Two-electron density-matrix bounds for the cyclopropyl radical (C₃H₅) with C2–H2 and C3–H5 at 2.2 Å, (7e, 7o)

The model geometry is Cs, with these bond lengths in Å: C1–C2, C1–C3 1.47; C2–C3 1.53; C1–H1 1.08; C2–H2, C3–H5 1.09; C2–H3, C3–H4 1.09. Angles: H2–C2–C3 117°, H3–C2–C3 119°, H1–C1–C2 132°. Dihedrals: C1–C2–C3–H4 108°, H2–C2–C3–C1 109°, H1–C1–C2–C3 about −123°. From there C2–H2 and C3–H5 are set to 2.2 Å, the pieces moving rigidly. H is the Coulomb Hamiltonian of 7 electrons in the 7 natural orbitals of a ²A′ CASSCF/def2-SVP solution, with 8 inner orbitals (5 a′, 3 a″) kept full. This finite model is defined by its integrals in double precision, and its lower bounds say nothing about the continuum.

Orbitals (Cs labels; main atomic weights):
1 (a′): σ(C1–H1); H1 1s 43%, C1 2p 37%
2 (a′): σ(C2–H2, C3–H5); C2/C3 2p 49%, C1 2p 24%
3 (a″): σ(C2–H2, C3–H5); H2/H5 1s 56%, C2/C3 2p 34%
4 (a′): nonbonding; H2/H5 1s 65%, C1 2p 30%
5 (a″): σ*(C2–H2, C3–H5); C2/C3 2p 43%, H2/H5 1s 43%
6 (a′): σ*(C2–H2, C3–H5); C2/C3 2p 35%, C1 2p 33%, H2/H5 1s 19%
7 (a′): σ*(C1–H1); H1 1s 54%, C1 2p 25%

The determinant Φ with occupations |2221000⟩ and unpaired spins up lies at −115.9514 hartree. E is H's lowest doublet eigenvalue, in millihartree (mEh) from there, and −E will be called the correlation energy. How closely does each positivity condition bound E, and what does it forbid?

Energy bounds are rounded outwards (lower ones down, upper ones up). The gaps and percentages that follow come from the printed numbers, and are rounded down where marked ≥.

⟨H⟩ is linear in the one- and two-electron density matrices (the moments), so its minimum under conditions that every state obeys is a lower bound, here certified in interval arithmetic. The minimizing moments are called the optimum. With annihilators a, occupations n = a†a and their total N, ⟨B†B⟩ ≥ 0 for any linear combination B of monomials aa (D), a†a† (Q) or a†a (G). For aaa (T1) or a†aa (T2), the three-electron terms cancel in ⟨B†B + BB†⟩ ≥ 0. With S_z = S = 1/2, the sum rules are ⟨X(N↑ − 4)⟩ = ⟨X(N↓ − 3)⟩ = ⟨XS₊⟩ = 0 for X = 1 or a†a. They fix 6 ↑↑, 12 ↑↓ and 3 ↓↓ electron pairs, and 3, 12 and 6 hole pairs. The 923 distinct moments fill blocks of these sizes.
operators | A′ | A″
D, Q, ΔS_z = 0 | 29 | 20
D, Q, ΔS_z = ±1 | 11 | 10
G, ΔS_z = 0 | 58 | 40
G, ΔS_z = ±1 | 29 | 20
T1, ΔS_z = ±1/2 | 75 | 72
T1, ΔS_z = ±3/2 | 15 | 20
T2, ΔS_z = ±1/2 | 260 | 230
T2, ΔS_z = ±3/2 | 75 | 72

H couples Φ by V = 99 mEh to a function with occupations |2211100⟩ that lies Δ = 270 above it, so those two alone reach about Δ/2 − √(V² + Δ²/4) = −32. Full CI (404 ²A′ functions) gives a state Ψ with the leading weights |2221000⟩ 0.639, |2211100⟩ 0.110, |2111110⟩ 0.053, |2201200⟩ 0.051, |2121010⟩ 0.046, |2021020⟩ 0.016 and occupations 1.982, 1.807, 1.624, 1.005, 0.342, 0.222, 0.017. Ψ proves E ≤ −177.819 and is numerically exact, so a lower bound's gap to that is its own slack. Among cheaper upper bounds, CISD (89 functions) gives −151, CISDT (239 functions) gives −168.4 and CISDTQ (361 functions) gives −177.16, with excitations counted by orbital occupations.

In the ladder, Pauli caps each spin orbital at one electron. An eigenvalue is the least value of a condition's mean square over B with coefficients of norm 1, and the last column has those below −10⁻⁵ of the next two conditions, at each optimum.
conditions | E ≥ | gap | gap over −E | seconds | eigenvalues
D | −2649 | 2471.181 | 1390% | 0.5 | Q −2.5, G −8.9
D+Pauli | −1823 | 1645.181 | 925% | 0.5 | Q −1.0, G −4.7
DQ | −401 | 223.181 | 126% | 0.6 | G −1.3, T1 −0.44
DG | −190.95 | 13.131 | 7.4% | 1.0 | Q −0.053, T1 −0.053
DQG | −186.76 | 8.941 | 5.0% | 1 | T1 −0.036, T2 −0.052
DQG+T1 | −178.947 | 1.128 | 0.63% | 1.8 | T2 −0.0019
DQG+T2 | −178.062 | 0.243 | 0.14% | 9.9 | T1 −0.00016
DQG+T1+T2 | −178.031 | 0.212 | 0.12% | 11 | –

D alone lets orbital 1 [σ(C1–H1)] hold 3.44 electrons, and Pauli closes 33% of the D gap.

The D+Pauli optimum violates Q, for example on orbital 1 [σ(C1–H1)]. For B = a†₁↑a†₁↓, B†B = (1−n₁↑)(1−n₁↓) = 1 − n₁↑ − n₁↓ + n₁↑n₁↓ has the mean 0.008 in Ψ, but −0.962 in that optimum. In all, Q closes 86% of the D+Pauli gap. Imposing this inequality alone gives E ≥ −1410, or 29% of the gain from Q.

The DQ optimum violates G, for example on orbitals 3 [σ(C2–H2, C3–H5)], 4 [nonbonding] and 5, 6 [σ*(C2–H2, C3–H5)]. Take B₁ = a†₃↓a₅↓ and B₂ = a†₄↑a₆↑.
rounded mean of | Ψ | DQ
B₁†B₁ = (1−n₃↓)n₅↓ = n₅↓ − n₃↓n₅↓ | 0.112 | 0.197
B₂†B₂ = (1−n₄↑)n₆↑ = n₆↑ − n₄↑n₆↑ | 0.056 | 0.115
B₁†B₂ = a†₅↓a₃↓a†₄↑a₆↑ = −a†₄↑a†₅↓a₆↑a₃↓ | −0.023 | 0.344
In the last column the cross term's size exceeds the Cauchy–Schwarz limit √(0.197×0.115) = 0.151. For B = B₁ − B₂, ⟨B†B⟩ = 0.197 + 0.115 − 2×0.344 = −0.376, against 0.214 in Ψ. In all, G closes 96% of the DQ gap. Imposing this 2×2 block alone gains next to nothing. All of G on these 4 orbitals gives E ≥ −391, or 4.7% of the gain from G.

The DG optimum violates Q, for example on orbitals 1 [σ(C1–H1)], 2, 3 [σ(C2–H2, C3–H5)], 4 [nonbonding] and 5, 6 [σ*(C2–H2, C3–H5)]. Take B₁ = a†₄↓a†₆↑, B₂ = a†₃↓a†₅↑, B₃ = a†₂↓a†₄↑ and B₄ = a†₁↑a†₁↓.
rounded mean of | Ψ | DG
B₁†B₁ = (1−n₄↓)(1−n₆↑) = 1 − n₄↓ − n₆↑ + n₄↓n₆↑ | 0.777 | 0.766
B₂†B₂ = (1−n₃↓)(1−n₅↑) = 1 − n₃↓ − n₅↑ + n₃↓n₅↑ | 0.067 | 0.102
B₃†B₃ = (1−n₂↓)(1−n₄↑) = 1 − n₂↓ − n₄↑ + n₂↓n₄↑ | 0.049 | 0.063
B₄†B₄ = (1−n₁↑)(1−n₁↓) = 1 − n₁↑ − n₁↓ + n₁↑n₁↓ | 0.008 | 0.011
B₁†B₂ = a₆↑a₄↓a†₃↓a†₅↑ = a†₃↓a†₅↑a₆↑a₄↓ | 0.021 | 0.024
B₁†B₃ = a₆↑a₄↓a†₂↓a†₄↑ = a†₂↓a†₄↑a₆↑a₄↓ | 0.170 | 0.156
B₁†B₄ = a₆↑a₄↓a†₁↑a†₁↓ = a†₁↑a†₁↓a₆↑a₄↓ | −0.008 | −0.056
B₂†B₃ = a₅↑a₃↓a†₂↓a†₄↑ = a†₂↓a†₄↑a₅↑a₃↓ | −0.013 | −0.043
B₂†B₄ = a₅↑a₃↓a†₁↑a†₁↓ = a†₁↑a†₁↓a₅↑a₃↓ | 0.000 | 0.034
B₃†B₄ = a₄↑a₂↓a†₁↑a†₁↓ = a†₁↑a†₁↓a₄↑a₂↓ | −0.002 | 0.001
For B = B₁ − 2B₂ − 2B₃ + 3B₄, the last column gives ⟨B†B⟩ = 0.766 + 4×0.102 + 4×0.063 + 9×0.011 − 4×0.024 − 4×0.156 − 6×0.056 − 8×0.043 − 12×0.034 − 12×0.001 = −0.295, against 0.421 in Ψ. In all, Q closes 32% of the DG gap. Imposing this 4×4 block alone gives E ≥ −190.91, or 1.0% of the gain from Q. All of Q on these 6 orbitals gives E ≥ −187.63, or 79% of that gain.

The DQG optimum violates T1, for example on orbitals 1 [σ(C1–H1)], 6 [σ*(C2–H2, C3–H5)] and 7 [σ*(C1–H1)]. For B = a₇↑a₆↑a₁↓ (braces are anticommutators), {B†, B} = n₁↓n₆↑n₇↑ + (1−n₁↓)(1−n₆↑)(1−n₇↑) = 1 − n₁↓ − n₆↑ − n₇↑ + n₁↓n₆↑ + n₁↓n₇↑ + n₆↑n₇↑ has the rounded mean 0.000 in Ψ, but −0.005 in that optimum. In all, T1 closes 87% of the DQG gap. Imposing this inequality alone gives E ≥ −186.67, or 1.2% of the gain from T1. All of T1 on these 3 orbitals gives E ≥ −186.39, or 4.7% of that gain.

The DQG optimum violates T2, for example on orbitals 2, 3 [σ(C2–H2, C3–H5)], 4 [nonbonding] and 5 [σ*(C2–H2, C3–H5)]. Take B₁ = a†₄↑a₅↓a₂↓, B₂ = a†₄↑a₃↓a₂↓ and B₃ = a†₂↑a₃↓a₂↓.
rounded mean of | Ψ | DQG
{B₁†, B₁} = n₂↓(1−n₄↑)n₅↓ + (1−n₂↓)n₄↑(1−n₅↓) = n₄↑ − n₂↓n₄↑ + n₂↓n₅↓ − n₄↑n₅↓ | 0.047 | 0.043
{B₂†, B₂} = n₂↓n₃↓(1−n₄↑) + (1−n₂↓)(1−n₃↓)n₄↑ | 0.017 | 0.021
{B₃†, B₃} = (1−n₂↑)n₂↓n₃↓ + n₂↑(1−n₂↓)(1−n₃↓) | 0.021 | 0.015
{B₁†, B₂} = [n₂↓(1−n₄↑) − (1−n₂↓)n₄↑]a†₅↓a₃↓ = (n₂↓ − n₄↑)a†₅↓a₃↓ | −0.018 | −0.024
{B₁†, B₃} = [n₂↓ + (1−n₂↓)]a†₂↑a†₅↓a₄↑a₃↓ = a†₂↑a†₅↓a₄↑a₃↓ | −0.011 | −0.010
{B₂†, B₃} = −[n₂↓n₃↓ − (1−n₂↓)(1−n₃↓)]a†₂↑a₄↑ = (1 − n₂↓ − n₃↓)a†₂↑a₄↑ | 0.006 | −0.018
For B = B₁ + B₂ + B₃, the last column gives ⟨B†B + BB†⟩ = 0.043 + 0.021 + 0.015 − 2×0.024 − 2×0.010 − 2×0.018 = −0.025, against 0.039 in Ψ. In all, T2 closes 97% of the DQG gap. Imposing this 3×3 block alone gives E ≥ −186.72, or 0.5% of the gain from T2. All of T2 on these 4 orbitals gives E ≥ −185.20, or 18% of that gain.

The DQG+T1 optimum violates T2, for example on orbitals 1 [σ(C1–H1)], 2 [σ(C2–H2, C3–H5)], 4 [nonbonding], 6 [σ*(C2–H2, C3–H5)] and 7 [σ*(C1–H1)]. Take B₁ = a†₂↑a₇↓a₁↓, B₂ = a†₁↑a₇↓a₁↓, B₃ = a†₄↑a₇↓a₁↓ and B₄ = a†₆↑a₇↓a₁↓.
rounded mean of | Ψ | DQG+T1
{B₁†, B₁} = n₁↓(1−n₂↑)n₇↓ + (1−n₁↓)n₂↑(1−n₇↓) = n₂↑ − n₁↓n₂↑ + n₁↓n₇↓ − n₂↑n₇↓ | 0.000904 | 0.000879
{B₂†, B₂} = (1−n₁↑)n₁↓n₇↓ + n₁↑(1−n₁↓)(1−n₇↓) | 0.000828 | 0.000762
{B₃†, B₃} = n₁↓(1−n₄↑)n₇↓ + (1−n₁↓)n₄↑(1−n₇↓) | 0.000819 | 0.000702
{B₄†, B₄} = n₁↓(1−n₆↑)n₇↓ + (1−n₁↓)n₆↑(1−n₇↓) | 0.000528 | 0.000467
{B₁†, B₂} = −[n₁↓n₇↓ − (1−n₁↓)(1−n₇↓)]a†₁↑a₂↑ = (1 − n₁↓ − n₇↓)a†₁↑a₂↑ | −0.000357 | −0.000416
{B₁†, B₃} = −[n₁↓n₇↓ − (1−n₁↓)(1−n₇↓)]a†₄↑a₂↑ = (1 − n₁↓ − n₇↓)a†₄↑a₂↑ | −0.000190 | −0.000296
{B₁†, B₄} = −[n₁↓n₇↓ − (1−n₁↓)(1−n₇↓)]a†₆↑a₂↑ = (1 − n₁↓ − n₇↓)a†₆↑a₂↑ | −0.000016 | −0.000018
{B₂†, B₃} = −[n₁↓n₇↓ − (1−n₁↓)(1−n₇↓)]a†₄↑a₁↑ = (1 − n₁↓ − n₇↓)a†₄↑a₁↑ | −0.000348 | −0.000435
{B₂†, B₄} = −[n₁↓n₇↓ − (1−n₁↓)(1−n₇↓)]a†₆↑a₁↑ = (1 − n₁↓ − n₇↓)a†₆↑a₁↑ | 0.000097 | 0.000118
{B₃†, B₄} = −[n₁↓n₇↓ − (1−n₁↓)(1−n₇↓)]a†₆↑a₄↑ = (1 − n₁↓ − n₇↓)a†₆↑a₄↑ | 0.000032 | 0.000084
For B = 2B₁ + 3B₂ + 3B₃ − B₄, the last column gives ⟨B†B + BB†⟩ = 4×0.000879 + 9×0.000762 + 9×0.000702 + 0.000467 − 12×0.000416 − 12×0.000296 + 4×0.000018 − 18×0.000435 − 6×0.000118 − 6×0.000084 = −0.000355, against 0.005429 in Ψ. In all, T2 closes 81% of the DQG+T1 gap. Imposing this 4×4 block alone gains next to nothing. All of T2 on these 5 orbitals gives E ≥ −178.784, or 18% of the gain from T2.

The optima's moments, here and above, are uncertified. In this selection, n with no arrow counts both spins, and S is an orbital's spin.
rounded mean of | Ψ | DQG+T1+T2 | DQG+T1 | DQG | DQ
n₁ | 1.982 | 1.982 | 1.981 | 1.978 | 1.661
n₂ | 1.807 | 1.808 | 1.809 | 1.812 | 1.268
n₃ | 1.624 | 1.623 | 1.622 | 1.608 | 0.986
n₄ | 1.005 | 1.006 | 1.007 | 1.012 | 0.999
n₅ | 0.342 | 0.343 | 0.341 | 0.343 | 0.964
n₆ | 0.222 | 0.222 | 0.222 | 0.226 | 0.787
n₇ | 0.017 | 0.017 | 0.017 | 0.020 | 0.336
a†₅↑a†₅↓a₃↓a₃↑ | −0.211 | −0.211 | −0.212 | −0.197 | −0.031
a†₆↑a†₆↓a₂↓a₂↑ | −0.144 | −0.144 | −0.148 | −0.158 | −0.051
a†₇↑a†₇↓a₁↓a₁↑ | −0.085 | −0.085 | −0.086 | −0.091 | −0.109
S₄·S₅ | −0.061 | −0.060 | −0.059 | −0.054 | −0.249
S₃·S₄ | −0.051 | −0.051 | −0.051 | −0.059 | −0.160

So −178.031 ≤ E ≤ −177.819. CISD provably holds at least 151/186.76 ≥ 80.8% of the correlation energy by DQG, and 151/178.031 ≥ 84.8% by DQG+T1+T2.